A one-dimensional atom ABC with contact forces

The real line holds one particle A of mass 9 and charge −1, one particle B of mass 5 and charge −1 and a fixed centre C of charge 1. H = Σpᵢ²/2mᵢ + Σgᵢⱼδ(xᵢ − xⱼ) over three pairs (ħ = 1), with the charges' products g(AB) = 1, g(AC) = −1 and g(BC) = −1. Is ABC stable, and where is the bottom E of its spectrum?

Decimal bounds, including those on the margin of stability, are rounded outwards (lower ones down, upper ones up). Percentages come from the printed bounds.

A pair of reduced mass μ has the cusp exp(−κ|x|), with κ = −μg: κ(AB) = −1 × 45/14 = −45/14, κ(AC) = 1 × 9 = 9 and κ(BC) = 1 × 5 = 5. So AC is bound at −½ × 9 × 1 = −9/2 and BC is bound at −½ × 5 × 1 = −5/2.

Share each particle's kinetic energy equally among its attractive pairs (one for A, one for B), which then have reduced masses μ(AC) = 9 and μ(BC) = 5. Dropping the AB repulsion leaves E ≥ −Σμg²/2 = −7.

Barta: E is at least the least Hψ/ψ of any positive ψ. The product ψ of the three cusps cancels every δ, and decays in each gap at the rate a = Σκ of the pairs spanning it. With vᵢ = −∂ᵢ ln ψ/mᵢ, the three orderings up to reflection have
ordering | a | v | Hψ/ψ = −Σ½mv² | probability
ABC | 81/14, 14 | −9/14, −23/14, 0 | −729/392 − 2645/392 = −241/28 | 25/302
ACB | 81/14, 25/14 | −9/14, 0, 5/14 | −729/392 − 125/392 = −61/28 | 98/151
BAC | 25/14, 14 | −5/14, −19/14, 0 | −125/392 − 3249/392 = −241/28 | 81/302
The least value, in ABC and BAC, proves E ≥ −241/28 ≥ −8.6072. The probabilities go as 1/Πa, and averaging gives E ≤ −18751/4228 ≤ −4.4349.

The v need not be a gradient. Squaring ∂ᵢ + mᵢvᵢ proves E ≥ −max Σ½mv² whenever the separation speeds of two neighbours, before and after their exchange, add up to at least −2g: −2 for AB, 2 for AC and 2 for BC. The centre C keeps v = 0. The optimum rounds to this, with v reversed and negated in mirror images.
ordering | v | Σ½mv²
ABC | −0.25, −1.38, 0 | 5.04225
ACB | −0.95, 0, 0.62 | 5.02225
BAC | −0.18, −1.05, 0 | 5.04225
In ACB, for instance, AC has 0.95 + 1.05 = 2 with CAB and CB has 0.62 + 1.38 = 2 with ABC. Hence E ≥ −5.04225.

For an upper bound, let the rate in a gap depend freely on the two groups that it separates: a = 7.3 for A–BC, 2.2 for B–AC and 12.6 for C–AB.
ordering | probability, rounded to sum to 1 | v | Σ½mv² | contacts Σga
ABC | 0.0996 | −73/90, −1.06, 0 | 5.770 | 7.3 − 12.6 = −5.3
ACB | 0.5701 | −73/90, 0, 0.44 | 3.445 | −7.3 − 2.2 = −9.5
BAC | 0.3303 | −0.44, −52/45, 0 | 6.493 | 2.2 − 12.6 = −10.4
The unrounded entries give E ≤ −4.6962, and sums of 3, 8 and 24 such functions give −4.7534, −4.8123 and −4.8214 (0.69 s).

Against E ≤ −4.8214, relative gaps are 45% for shared kinetic energy, 79% for Barta and 4.4% for the unrounded v, whose bound is −5.0331 (10 ms). Dropping the AB repulsion lowers that to −7.000. Uncertified, the optimum's multipliers (and the trial state) give probability 0.461 (0.530) to ACB, 0.382 (0.369) to BAC and 0.157 (0.101) to ABC, while ⟨δ⟩ is 0.70 (1.18) for AB, 7.90 (8.35) for AC and 2.86 (2.47) for BC.

Thresholds are −9/2 for B + AC, −5/2 for A + BC and 0 for C + AB. So ABC is stable, by at least 0.3214 and at most 0.5331, against B + AC.